Ground-state bootstrap of a star of quartic oscillators

On the whole of ℝ⁴, with ħ = 1, H = ½(p_x² + p_y² + p_z² + p_w²) + V and
  V = 0.25(x⁴ + y⁴ + z⁴ + w⁴) + (x − z)⁴ + 0.5[(x − w)⁴ + (x − y)⁴].
Bound the ground energy E₀ on both sides.

Bounds, including derived ones, are rounded outwards (lower ones down, upper ones up). Widths and growth factors come from the printed numbers, and keep two significant digits.

Expanded, V = 2.25x⁴ − 2x³y − 4x³z − 2x³w + 3x²y² + 6x²z² + 3x²w² − 2xy³ − 4xz³ − 2xw³ + 0.75y⁴ + 1.25z⁴ + 0.75w⁴. The ground state is invariant under (x, y, z, w) → (−x, −y, −z, −w) and (y, w) → (w, y). The partial derivatives of V are
  V_x = 9x³ − 6x²y − 12x²z − 6x²w + 6xy² + 12xz² + 6xw² − 2y³ − 4z³ − 2w³
  V_y = −2x³ + 6x²y − 6xy² + 3y³
  V_z = −4x³ + 12x²z − 12xz² + 5z³
  V_w = −2x³ + 6x²w − 6xw² + 3w³
Stationarity, ⟨[H, O]⟩ = 0, gives
  O = xp_x: ⟨p_x²⟩ = 9⟨x⁴⟩ − 6⟨x³y⟩ − 12⟨x³z⟩ − 6⟨x³w⟩ + 6⟨x²y²⟩ + 12⟨x²z²⟩ + 6⟨x²w²⟩ − 2⟨xy³⟩ − 4⟨xz³⟩ − 2⟨xw³⟩
  O = yp_y: ⟨p_y²⟩ = −2⟨x³y⟩ + 6⟨x²y²⟩ − 6⟨xy³⟩ + 3⟨y⁴⟩
  O = zp_z: ⟨p_z²⟩ = −4⟨x³z⟩ + 12⟨x²z²⟩ − 12⟨xz³⟩ + 5⟨z⁴⟩
  O = xp_y − yp_x: −2⟨x⁴⟩ − 3⟨x³y⟩ + 12⟨x²yz⟩ + 6⟨x²yw⟩ − 3⟨xy³⟩ − 12⟨xyz²⟩ − 6⟨xyw²⟩ + 2⟨y⁴⟩ + 4⟨yz³⟩ + 2⟨yw³⟩ = 0
  O = xp_z − zp_x: −4⟨x⁴⟩ + 3⟨x³z⟩ + 6⟨x²yz⟩ + 6⟨x²zw⟩ − 6⟨xy²z⟩ − 7⟨xz³⟩ − 6⟨xzw²⟩ + 2⟨y³z⟩ + 4⟨z⁴⟩ + 2⟨zw³⟩ = 0
  O = xp_w − wp_x: −2⟨x⁴⟩ − 3⟨x³w⟩ + 6⟨x²yw⟩ + 12⟨x²zw⟩ − 6⟨xy²w⟩ − 12⟨xz²w⟩ − 3⟨xw³⟩ + 2⟨y³w⟩ + 4⟨z³w⟩ + 2⟨w⁴⟩ = 0
So E₀ = ⟨ε⟩, with ε = 6.75x⁴ − 6x³y − 12x³z − 6x³w + 9x²y² + 18x²z² + 9x²w² − 6xy³ − 12xz³ − 6xw³ + 2.25y⁴ + 3.75z⁴ + 2.25w⁴.

Every state has ⟨O†O⟩ ≥ 0, and the ground state also has ⟨O†[H, O]⟩ ≥ 0, as O cannot lower its energy. For O = ∂_x + W, with a polynomial W, these are ⟨P⟩ ≥ 0 and ⟨N⟩ ≥ 0, where
  P = xV_x + W² − W_x, N = ½V_xx − 2WV_x + 0.5|∇W|², and likewise in the other variables.

From below:
  O = ∂_x + 2.1x − 0.4y − 0.5z − 0.4w: P₁ = 9x⁴ − 6x³y − 12x³z − 6x³w + 6x²y² + 12x²z² + 6x²w² − 2xy³ − 4xz³ − 2xw³ + 4.41x² − 1.68xy − 2.1xz − 1.68xw + 0.16y² + 0.4yz + 0.32yw + 0.25z² + 0.4zw + 0.16w² − 2.1
  O = ∂_y − 0.4x + 1.2y − 0.1z − 0.1w: P₂ = −2x³y + 6x²y² − 6xy³ + 3y⁴ + 0.16x² − 0.96xy + 0.08xz + 0.08xw + 1.44y² − 0.24yz − 0.24yw + 0.01z² + 0.02zw + 0.01w² − 1.2
  O = ∂_z − 0.5x − 0.1y + 1.4z − 0.1w: P₃ = −4x³z + 12x²z² − 12xz³ + 5z⁴ + 0.25x² + 0.1xy − 1.4xz + 0.1xw + 0.01y² − 0.28yz + 0.02yw + 1.96z² − 0.28zw + 0.01w² − 1.4
  O = ∂_w − 0.4x − 0.1y − 0.1z + 1.2w: P₄ = −2x³w + 6x²w² − 6xw³ + 3w⁴ + 0.16x² + 0.08xy + 0.08xz − 0.96xw + 0.01y² + 0.02yz − 0.24yw + 0.01z² − 0.24zw + 1.44w² − 1.2
  ε − 0.5P₁ − 0.5P₂ − 0.5P₃ − 0.5P₄ = 2.25x⁴ − 2x³y − 4x³z − 2x³w + 3x²y² + 6x²z² + 3x²w² − 2xy³ − 4xz³ − 2xw³ + 0.75y⁴ + 1.25z⁴ + 0.75w⁴ − 2.49x² + 1.23xy + 1.67xz + 1.23xw − 0.81y² + 0.05yz + 0.07yw − 1.115z² + 0.05zw − 0.81w² + 2.95
This is 2.15 plus a sum of squares, whose exact Gram matrix has size 11.
Hence E₀ ≥ 2.15.

From above:
  O = ∂_x + 4.1x − 0.27y − 0.42z − 0.27w: N₅ = −73.8x⁴ + 54.06x³y + 105.96x³z + 54.06x³w − 52.44x²y² − 11.52x²yz − 6.48x²yw − 108.48x²z² − 11.52x²zw − 52.44x²w² + 19.64xy³ + 5.04xy²z + 3.24xy²w + 6.48xyz² + 3.24xyw² + 42.88xz³ + 6.48xz²w + 5.04xzw² + 19.64xw³ − 1.08y⁴ − 1.68y³z − 1.08y³w − 2.16yz³ − 1.08yw³ − 3.36z⁴ − 2.16z³w − 1.68zw³ − 1.08w⁴ + 13.5x² − 6xy − 12xz − 6xw + 3y² + 6z² + 3w² + 8.5661
  O = ∂_y − 0.27x + 2.5y − 0.02z + 0.06w: N₆ = −1.08x⁴ + 13.24x³y − 0.08x³z + 0.24x³w − 33.24x²y² + 0.24x²yz − 0.72x²yw + 31.62xy³ − 0.24xy²z + 0.72xy²w − 15y⁴ + 0.12y³z − 0.36y³w + 3x² − 6xy + 4.5y² + 3.16345
  O = ∂_z − 0.42x − 0.02y + 3z − 0.02w: N₇ = −3.36x⁴ − 0.16x³y + 34.08x³z − 0.16x³w + 0.48x²yz − 82.08x²z² + 0.48x²zw − 0.48xyz² + 76.2xz³ − 0.48xz²w + 0.2yz³ − 30z⁴ + 0.2z³w + 6x² − 12xz + 7.5z² + 4.5886
  O = ∂_w − 0.27x + 0.06y − 0.02z + 2.5w: N₈ = −1.08x⁴ + 0.24x³y − 0.08x³z + 13.24x³w − 0.72x²yw + 0.24x²zw − 33.24x²w² + 0.72xyw² − 0.24xzw² + 31.62xw³ − 0.36yw³ + 0.12zw³ − 15w⁴ + 3x² − 6xw + 4.5w² + 3.16345
  −ε − 0.13N₅ − 0.22N₆ − 0.17N₇ − 0.22N₈ = 3.8904x⁴ − 3.9662x³y − 7.5332x³z − 3.9662x³w + 5.13x²y² + 1.3632x²yz + 1.1592x²yw + 10.056x²z² + 1.3632x²zw + 5.13x²w² − 3.5096xy³ − 0.6024xy²z − 0.5796xy²w − 0.7608xyz² − 0.5796xyw² − 6.5284xz³ − 0.7608xz²w − 0.6024xzw² − 3.5096xw³ + 1.1904y⁴ + 0.192y³z + 0.2196y³w + 0.2468yz³ + 0.2196yw³ + 1.7868z⁴ + 0.2468z³w + 0.192zw³ + 1.1904w⁴ − 4.095x² + 2.1xy + 3.6xz + 2.1xw − 1.38y² − 2.055z² − 1.38w² − 3.285573
This is −4.95 plus a sum of squares, whose exact Gram matrix has size 11.
Hence E₀ ≤ 4.95.

Give weight 1 to x, y, z and w and weight 2 to each momentum. Both conditions, for all O up to a total weight, and stationarity, for products of two such O, form a semidefinite program in the moments. Its least and greatest ⟨H⟩ bound E₀, and its duals are checked exactly. The width between the bounds is relative to the zero-point energy, E₀ − min V ≈ 3.06.

constraints | free moments | lower | upper | width | seconds
⟨V⟩ with position moments only | 29 | 0 | none | — | 0.06
weight 2, without ⟨O†[H, O]⟩ ≥ 0 | 26 | 2.25 | none | — | 0.06
weight 2 (19 operators) | 26 | 2.25 | 4.32 | 0.68 | 0.08
weight 3 (55 operators) | 88 | 3.0579 | 3.145 | 0.028 | 0.8
weight 4 (140 operators) | 228 | 3.064626 | 3.06565 | 3.3×10⁻⁴ | 21

Trial states give E₀ ≤ 3.41 (Hartree product) and E₀ ≤ 3.064667 (15 oscillator states a variable). The bootstrap's upper bound passes the first at weight 3.

With constraints left out at weight 3, each bound's distance from the opposite end of the best interval, [3.064626, 3.064667], grows by the factor in brackets:

restriction | lower | upper
momenta appear in no product | 3.046 (×2.8) | 4.06 (×12)
no O above weight 2 mixes variables | 2.75 (×47) | 3.62 (×6.9)
no O above weight 2 mixes three variables | 3.0570 (×1.1) | 3.145 (×1.0)
⟨O†O⟩ only without momenta | 1.08 (×290) | 4.10 (×13)
⟨O†[H, O]⟩ ≥ 0 only to weight 2, stationarity kept | 2.25 (×120) | 4.32 (×16)

The same constraints bound other means. The further columns are uncertified.

mean of | certified at weight 3 | a loose optimum at weight 2, without ⟨O†[H, O]⟩ ≥ 0 | Hartree product state
x² | [0.241, 0.256] | 0.31 | 0.16
y² | [0.323, 0.341] | 0.44 | 0.28
z² | [0.299, 0.318] | 0.40 | 0.22
xy | [0.085, 0.096] | 0.10 | 0 within 10⁻⁴
zw | [0.052, 0.067] | 0.065 | 0 within 10⁻⁴
yw | [0.040, 0.060] | 0.054 | 0 within 10⁻⁴
x⁴ | [0.172, 0.197] | 0.36 | 0.071
p_x² | [1.388, 1.433] | 1.05 | 1.59

The covariance of x and y is in [0.085, 0.096], so they are correlated. O = x + 0.97y + 0.98z + 0.97w − 0.01x³ − 0.04x²y − 0.04x²w has zero mean, ⟨O[H, O]⟩ ≤ 1.8827 and ⟨O²⟩ ≥ 1.9701, so E₁ − E₀ ≤ 0.956 (diagonalization gives 0.927). The variance of x is at least 0.241, so the dipole sum rule makes its polarizability at least 4 × 0.241² ≥ 0.232.